Choosing N-representability conditions beyond P, Q and G: the valence electrons of GaO⁻ at 1.46 Å

GaO⁻, with its nuclei 1.46 Å apart along z. We keep 10 electrons in 8 localized RHF/def2-TZVP orbitals, and freeze the other 30. Filled in the mean field: 1 = sp(O), 2 = σ(Ga–O), 3 = s(Ga), 4 = πx(Ga–O), 5 = πy(Ga–O). Empty: 6 = πx*(Ga–O), 7 = πy*(Ga–O), 8 = σ*(Ga–O).

H = Σ h_pq E_pq + ½ Σ (pq|rs)(E_pq E_rs − δ_qr E_ps), where E_pq = a_p†a_q + b_p†b_q, and a and b annihilate up and down electrons. Our bounds are for this finite model, defined by these rounded integrals, with h_pq = h_qp, (pq|rs) = (qp|rs) = (rs|pq) and all others zero. Repulsion integrals under 12 were replaced by their mean field. All energies are in millihartree.
h11 = −5093, h22 = −5833, h33 = −2370, h44 = −4747, h55 = −4747, h66 = −2778, h77 = −2778, h88 = −2968, h12 = −186, h13 = 42, h18 = 22, h23 = −95, h28 = 825, h38 = −390, h46 = 940, h57 = 940
(11|11) = 811, (11|22) = 616, (11|33) = 206, (11|44) = 607, (11|55) = 607, (11|66) = 324, (11|77) = 324, (11|88) = 370, (22|22) = 842, (22|33) = 258, (22|44) = 654, (22|55) = 654, (22|66) = 369, (22|77) = 369, (22|88) = 460, (33|33) = 358, (33|44) = 232, (33|55) = 232, (33|66) = 295, (33|77) = 295, (33|88) = 270, (44|44) = 622, (44|55) = 564, (44|66) = 347, (44|77) = 327, (44|88) = 392, (55|55) = 622, (55|66) = 327, (55|77) = 347, (55|88) = 392, (66|66) = 323, (66|77) = 292, (66|88) = 301, (77|77) = 323, (77|88) = 301, (88|88) = 335
(12|12) = 55, (14|14) = 50, (15|15) = 50, (16|16) = 17, (17|17) = 17, (18|18) = 13, (24|24) = 109, (25|25) = 109, (26|26) = 18, (27|27) = 18, (28|28) = 80, (36|36) = 54, (37|37) = 54, (38|38) = 30, (45|45) = 29, (46|46) = 78, (48|48) = 24, (57|57) = 78, (58|58) = 24, (67|67) = 16, (68|68) = 24, (78|78) = 24
(11|12) = 72, (11|18) = 20, (11|28) = −120, (11|38) = 45, (11|46) = −166, (11|57) = −166, (22|12) = −53, (22|13) = −14, (22|28) = −168, (22|38) = 60, (22|46) = −148, (22|57) = −148, (33|12) = −22, (33|18) = −21, (33|28) = 14, (33|38) = −20, (33|46) = 24, (33|57) = 24, (44|12) = 19, (44|28) = −117, (44|38) = 50, (44|46) = −147, (44|57) = −129, (55|12) = 19, (55|28) = −117, (55|38) = 50, (55|46) = −129, (55|57) = −147, (66|18) = −13, (66|28) = −24, (66|38) = 19, (66|46) = −19, (66|57) = −23, (77|18) = −13, (77|28) = −24, (77|38) = 19, (77|46) = −23, (77|57) = −19, (88|12) = −24, (88|28) = −50, (88|38) = 27, (88|46) = −44, (88|57) = −44
(12|46) = −23, (12|57) = −23, (14|16) = −26, (14|24) = 36, (14|26) = −18, (15|17) = −26, (15|25) = 36, (15|27) = −18, (16|24) = −27, (17|25) = −27, (18|28) = −15, (24|26) = −35, (24|36) = 18, (24|48) = −12, (24|68) = 35, (25|27) = −35, (25|37) = 18, (25|58) = −12, (25|78) = 35, (26|48) = 15, (27|58) = 15, (28|46) = 62, (28|57) = 62, (34|36) = 17, (35|37) = 17, (36|48) = 13, (36|68) = 17, (37|58) = 13, (37|78) = 17, (46|57) = 64

How cheaply can we bound the energy E of the lowest singlet to within 2? The variational 2-RDM (two-electron reduced density matrix) lower bound, or bootstrap, is a semidefinite program. Its unknowns are the one- and two-body moments (expectation values), and it minimizes ⟨H⟩ under conditions that the true state meets. The moments that it finds, the minimizer, need not be those of any state. They can be taken real, and averaged over spin rotations and the changes of orbitals' signs that leave H unchanged. We start with the sum rules ⟨N⟩ = 10, ⟨E_pq N⟩ = 10⟨E_pq⟩ and ⟨S²⟩ = 0, and with ⟨O†O⟩ ≥ 0 for every O that removes two electrons (the P condition), adds two (Q) or moves one (G). At each step we try further conditions, going on to larger ones, up to a limit, if none gains much. We shortlist them by their results, and from that list keep the cheapest that meets the target, or else the cheapest that gains at least two thirds as much as the best.

For orbital 1, say, α1 = a1†a1, β1 = b1†b1, α1′ = 1 − α1, n1 = E11, m1 = 2 − n1, S1 is its spin, and z1, s1 and d1 project on zero, single and double occupation. A configuration lists the number of electrons in each orbital. The upper bound comes from a truncated configuration-interaction (CI) trial state, here multireference CISD (up to two electrons moved from 22222000 or 22211110), at −24667.63. Its main configurations, with their weights rounded down, are 22222000 93.5%, 22211110 1.9%, 22202200 0.62%, 22220020 0.62%, 22022200 0.49%, 22022020 0.49%. We build several such states with the help of full CI, which is affordable here, and pick one with a small error. Full CI also guides the search, by showing how much is left to gain. Numbers are computed in floating point unless they are called proved. Proved bounds are rounded outwards. Unproved energies and gains can be off by 1 in their last digit, as we round them so that they add up. Working uses the printed numbers, an expectation value given without working uses the unrounded moments, and a 0 may be a small number rounded.

Step 1. P, Q and G give −24678.49, which leaves a gap of 10.86. We show a few of the moments, rounded, in units of 10⁻⁴. We mostly pick ones that differ a lot from the trial state's, or that a test below depends on.
moment | meaning | trial state | minimizer
d6 | πx*(Ga–O) doubly occupied | 128 | 237
m3m4 | holes in s(Ga) times holes in πx(Ga–O) | 18 | 426
m3m5 | holes in s(Ga) times holes in πy(Ga–O) | 18 | 426
m3n6 | holes in s(Ga) times electrons in πx*(Ga–O) | 229 | 662
m3n7 | holes in s(Ga) times electrons in πy*(Ga–O) | 229 | 662
S6·S7 | spin correlation of πx*(Ga–O) and πy*(Ga–O) | 8 | 90
E64² | a pair from πx(Ga–O) to πx*(Ga–O) | −1501 | −1929
Against the trial state, the minimizer changes the terms of H that move no electrons by +13.6. Among the others, it saves most on moving a pair from πx(Ga–O) to πx*(Ga–O) (−3.3), then a pair from πy(Ga–O) to πy*(Ga–O) (−3.3), then two electrons from πx(Ga–O) and πy(Ga–O) to πx*(Ga–O) and πy*(Ga–O) (−2.8).
With K = n6 + n7 + n8 electrons excited, ⟨K(K − 1)⟩/⟨K⟩ would be 1 for double excitations alone. It is 1.01 in the trial state and 2.10 in the minimizer, whose excitations come in larger bunches.

Erdahl's T1 condition is ⟨O†O + OO†⟩ ≥ 0 for any sum O of products of three annihilators. The three-body terms cancel. T2 is like T1, but for products of a creator followed by two annihilators. The negative eigenvalues of the whole T1 matrix, over spin orbitals, add up to −2944 in those units, with most weight on products of the orbitals 367 (21%), 458 (9%), 338 (4%) and 368 (4%). Those of T2 add up to −17481, led by 4†37 (4%), 5†36 (4%), 3†45 (3%) and 4†36 (3%).

To find the numbered tests, we scan thousands of simple inequalities at the minimizer, and pick a few that it breaks, favouring short ones with a large estimated gain.

(1) W = S4·S6 − S6·S7 vanishes unless πx*(Ga–O) has an unpaired electron. If only orbital 4 has one too, W ≥ −¾, and if only 7 has, W ≥ −¼. If both have, W is 0 in the quartet and ±½√3 in the doublets. So, rounding down, W ≥ −⅞ s6.
⟨⅞ s6 + S4·S6 − S6·S7⟩ = ⅞(234) + (−185) − 90 ≈ −70, which is impossible. The trial state gives 38. Mixing in 70/108 ≈ 65% of the trial state would repair it, so alone it can close at most that much of the gap.

(2) An odd number of electrons in s(Ga), πx*(Ga–O) and πy*(Ga–O) leaves a net spin. With Y = m3 − n6 − n7 + 1 and T = S3 + S6 − S7, Y + 2Tz is odd, so its square is at least 1, and averaging over rotations gives 3Y² + 4T² ≥ 3.
⟨Y²⟩ = ⟨1 + 3 m3 − n6 − n7 + 2 z3 + 2 d6 + 2 d7 − 2 m3n6 − 2 m3n7 + 2 n6n7⟩ = 10000 + 3(402) − 707 − 707 + 2(195) + 2(237) + 2(237) − 2(662) − 2(662) + 2(500) = 9482
⟨T²⟩ = ⟨¾ s3 + ¾ s6 + ¾ s7 + 2 S3·S6 − 2 S3·S7 − 2 S6·S7⟩ = ¾(13) + ¾(234) + ¾(234) + 2(−2) − 2(−2) − 2(90) ≈ 181
⟨3Y² + 4T² − 3⟩ = 3(9482) + 4(181) − 30000 = −830, which is impossible. The trial state gives 1617.

Three sets in braces give the orbitals for each of O's three factors. Doublet or quartet limits O to that spin. We can ask that a few orbitals have a positive reduced density matrix, with only the electron numbers and spins that the other orbitals can complete. Its higher moments are new unknowns, shared with any other condition on those orbitals.
A condition's cost is its number of Lagrange multipliers: one for an equation or inequality, and r(r + 1)/2 for each spin block with r rows, which makes 6304 for P, Q and G. Its least eigenvalue is that of its matrix at the current minimizer, in the moments' units, with a row for each distinct product of operators. Its gain is the rise in the bound when we add it and solve again. A density matrix has a row for each allowed state. Higher moments are chosen to make the least eigenvalue as large as possible, even where kept conditions share them.
To search for good orbitals for a type of condition, we estimate the gains of many choices, solve with up to three of the most promising, and list the best. Other candidates may just take the orbitals of a numbered test. In all we solve with 9 conditions, and list 7.
condition | cost | least eigenvalue | gain
(1) alone | 1 | – | 0.06
density matrix of {4,6,7} | 105 | −6.2 | 0.18
(2) for every choice of orbitals | 168 | – | 0.14
T1 on {3,8}{4,6}{5,7} | 172 | −120 | 3.07
density matrices of {3,4,5}, {3,4,7} and {3,5,6} | 315 | −9.5 | 1.51
quartet T2 on {3,6,7}†{3,5,6,7}{4,5,6,7} | 465 | −80 | 1.68
doublet T2 on {3,4,6}†{3,5,7}{3,6,8} | 1326 | −98 | 1.65
We keep T1 on {3,8}{4,6}{5,7}, and the gap falls to 7.79.

Step 2.
moment | meaning | trial state | minimizer
m3m4 | holes in s(Ga) times holes in πx(Ga–O) | 18 | 254
m3n8 | holes in s(Ga) times electrons in σ*(Ga–O) | 43 | 308
m4n6 | holes in πx(Ga–O) times electrons in πx*(Ga–O) | 582 | 853
E63² | a pair from s(Ga) to πx*(Ga–O) | −1383 | −1620
E64² | a pair from πx(Ga–O) to πx*(Ga–O) | −1501 | −1919
⟨K(K − 1)⟩/⟨K⟩ is 1.75, against 1.01 in the trial state.

The negative eigenvalues of T1 add up to −1129, led by 466 (8%), 577 (8%), 368 (6%) and 378 (6%). Those of T2 add up to −8875, led by 4†37 (3%), 5†36 (3%), 3†36 (2%) and 3†37 (2%).

(3) This tests the amplitude for moving a pair from s(Ga) to πx*(Ga–O) with the T1 operators u = a4a6b6, v = a4a7b7 and w = a3b3a4, writing (u,v) for ⟨u†v + vu†⟩.
(u,u) = ⟨α4α6β6 + α4′α6′β6′⟩ = ⟨½ m4 + d6 − ½ m4n6⟩ = ½(554) + 197 − ½(853) = 47.5
(v,v) = ⟨α4α7β7 + α4′α7′β7′⟩ = ⟨½ m4 + d7 − ½ m4n7⟩ = ½(554) + 197 − ½(366) = 291
(w,w) = ⟨α3β3α4 + α3′β3′α4′⟩ = ⟨1 − m3 − ½ m4 + z3 + ½ m3m4⟩ = 10000 − 342 − ½(554) + 159 + ½(254) = 9667
(u,v) = ⟨a7†b7†b6a6⟩ = ⟨½ E76²⟩ = ½(41) = 20.5
(u,w) = ⟨a6†b6†b3a3⟩ = ⟨½ E63²⟩ = ½(−1620) = −810
(v,w) = ⟨a7†b7†b3a3⟩ = ⟨½ E73²⟩ = ½(−1620) = −810
For O = 10u + 2v + w, (O,O) = 100(47.5) + 4(291) + 9667 + 40(20.5) + 20(−810) + 4(−810) = −3039, which is impossible. The trial state gives 1714. So alone it can close at most 3039/4753 ≈ 64% of the gap.

T2′ extends T2 by letting each of its two squares add its own single annihilators, on any of the same orbitals, to O. Braces limit O to some orbitals.
We solve with 18 conditions, and list 10.
condition | cost | least eigenvalue | gain
(3) alone | 1 | – | 0.13
density matrix of {3,7,8} | 105 | −3.1 | 0.30
T1 on {3,4,6,8} | 220 | −36 | 0.17
T1 on {4,6}{3,6,8}{2,3,6,8} | 396 | −45 | 0.38
quartet T2 on {3,6,7}†{3,5,6,7}{4,5,6,7} | 465 | −32 | 0.81
density matrix of {3,4,6,7} | 902 | −1.7 | 0.68
density matrix of {3,6,7,8} | 902 | −1.9 | 1.75
doublet T2 on {2,3,4,5,7}†{3,8}{3,5,6} | 1540 | −33 | 0.28
T1 on {3,4,5,6,7,8} | 2695 | −69 | 1.22
T2′ on {3,4,5,6,7,8}†{3,6}{3,5,7} | 3546 | −44 | 0.54
We keep the density matrix of {3,6,7,8}, and the gap falls to 6.04.

Step 3.
moment | meaning | trial state | minimizer
m3 | holes in s(Ga) | 245 | 338
n6 | electrons in πx*(Ga–O) | 552 | 666
m4n6 | holes in πx(Ga–O) times electrons in πx*(Ga–O) | 582 | 752
E64² | a pair from πx(Ga–O) to πx*(Ga–O) | −1501 | −1812
E54E76 | electrons from πx(Ga–O) to πy(Ga–O) and from πx*(Ga–O) to πy*(Ga–O) | 20 | 85
⟨K(K − 1)⟩/⟨K⟩ is 1.37, against 1.01 in the trial state.

The negative eigenvalues of T1 add up to −463, led by 466 (10%), 577 (10%), 366 (6%) and 377 (6%). Those of T2 add up to −4126, led by 3†46 (2%), 3†57 (2%), 6†57 (2%) and 7†46 (2%).

(4) This tests the amplitude for moving two electrons from πy(Ga–O) and πx*(Ga–O) to πx(Ga–O) and πy*(Ga–O) with the T1 operators u = a4a6b6, v = a5a6b7, w = a4a7b7 and x = a3b3a4.
(u,u) = ⟨α4α6β6 + α4′α6′β6′⟩ = ⟨½ m4 + d6 − ½ m4n6⟩ = 61
(v,v) = ⟨α5α6β7 + α5′α6′β7′⟩ = ⟨½ m5 − ¼ m5n6 − ¼ m5n7 + ¼ n6n7 + ⅓ S5·S6 − ⅓ S5·S7 − ⅓ S6·S7⟩ = 145
(w,w) = ⟨α4α7β7 + α4′α7′β7′⟩ = ⟨½ m4 + d7 − ½ m4n7⟩ = 282
(x,x) = ⟨α3β3α4 + α3′β3′α4′⟩ = ⟨1 − m3 − ½ m4 + z3 + ½ m3m4⟩ = 9593
(u,v) = ⟨a5†b7†b6a4⟩ = ⟨⅓ E54E76 + ⅙ E74E56⟩ = 40
(u,w) = ⟨a7†b7†b6a6⟩ = ⟨½ E76²⟩ = 32
(u,x) = ⟨a6†b6†b3a3⟩ = ⟨½ E63²⟩ = −756
(v,w) = ⟨a4†a7†a6a5⟩ = ⟨⅙ E45E76 − ⅙ E75E46⟩ = −176
(v,x) = 0
(w,x) = ⟨a7†b7†b3a3⟩ = ⟨½ E73²⟩ = −756
For O = 19u − 13v − 7w + x, (O,O) = 361(61) + 169(145) + 49(282) + 9593 − 494(40) − 266(32) + 38(−756) + 182(−176) − 26(0) − 14(−756) = −8511, which is impossible. The trial state gives 6449. So alone it can close at most 8511/14960 ≈ 57% of the gap.

We solve with 15 conditions, and list 12.
condition | cost | least eigenvalue | gain
(4) alone | 1 | – | 0.04
(4) with any coefficients | 10 | −15 | 0.05
T1 on {3,4,5,6,7} | 875 | −22 | 0.12
density matrix of {4,5,6,7} | 902 | −1.1 | 0.55
density matrices of {2,3,4,6} and {4,5,6,7} | 1804 | −1.1 | 0.69
T1 on {3,4,5,6,7,8} | 2695 | −31 | 0.21
T1 on {3,6,7,8}{3,6,7,8}{1,2,4,5,6,7,8} | 3976 | −22 | 0.55
T1 on {2,3,4,5,6,7,8} | 6958 | −33 | 0.89
T1 on {5,6,8}{1,2,3,5,6,7}{1,2,3,4,6,7,8} | 8831 | −24 | 0.70
T2′ on {3,4,5,6,7}†{3,5,6,7}{3,4,5,6,7} | 9790 | −56 | 0.44
all of T1 | 15792 | −33 | 1.22
T2′ on {2,3,4,5,6,7}†{3,6,7,8}{3,4,5,6,7,8} | 24891 | −54 | 1.90
We keep T2′ on {2,3,4,5,6,7}†{3,6,7,8}{3,4,5,6,7,8}, and the gap falls to 4.14.

Step 4.
moment | meaning | trial state | minimizer
m3 | holes in s(Ga) | 245 | 310
n6 | electrons in πx*(Ga–O) | 552 | 634
n7 | electrons in πy*(Ga–O) | 552 | 634
E64 | an electron from πx(Ga–O) to πx*(Ga–O) | 587 | 570
E82 | an electron from σ(Ga–O) to σ*(Ga–O) | −111 | −145
Against the trial state, the minimizer changes the terms of H that move no electrons by +10.6. Among the others, it saves most on moving an electron from σ(Ga–O) to σ*(Ga–O) (−1.4), then an electron from πx(Ga–O) to πx*(Ga–O) (−1.3), then an electron from πy(Ga–O) to πy*(Ga–O) (−1.3).
⟨K(K − 1)⟩/⟨K⟩ is 1.21, against 1.01 in the trial state.

The negative eigenvalues of T1 add up to −136, led by 466 (8%), 577 (8%), 238 (8%) and 367 (6%). Those of T2 add up to −1279, led by 6†38 (2%), 7†38 (2%), 8†68 (2%) and 8†78 (2%).

We solve with 5 conditions, and list 4.
condition | cost | least eigenvalue | gain
density matrix of {1,2,3,8} | 902 | −0.17 | 0.21
all of T1 | 15792 | −15 | 0.28
doublet T2 on {1,2,3,5,7,8} | 23436 | −18 | 0.22
T2′ on {1,2,3,5,6,7,8}†{3,4,6,7,8}{2,3,4,5,6,7} | 62520 | −18 | 0.72
We keep T2′ on {1,2,3,5,6,7,8}†{3,4,6,7,8}{2,3,4,5,6,7}, and the gap falls to 3.42.

In one more step we solve with 4 conditions, but the one that we would keep narrows the gap by only 2%. We stop without it.

These four additions cost 88485, and fall short of the target. Leaving out each addition in turn would lose 0.00, 0.00, 0.38 and 0.72. For comparison, P, Q and G would leave 4.95 with all of T1 at a cost of 15792, or 1.82 with all of T2′ at a cost of 164856.

For the conditions that we kept, the Lagrange multipliers write H as a constant plus terms with nonnegative expectation values (a sum-of-squares certificate, too long to print). Rounding them and the trial state, checking in exact arithmetic and rounding the result outwards proves −24671.05 ≤ E ≤ −24667.63.
Evaluating the certificate in the trial state shows where the remaining gap is, rounded so as to add up: 0.08 in P, 0.56 in Q, 1.14 in G, 0.04 in T1 on {3,8}{4,6}{5,7}, 0.79 in T2′ on {2,3,4,5,6,7}†{3,6,7,8}{3,4,5,6,7,8} and 0.81 in T2′ on {1,2,3,5,6,7,8}†{3,4,6,7,8}{2,3,4,5,6,7}. The other condition has under 0.01. Full CI gives −24669.15, so 1.52 of the gap is the trial state's own error.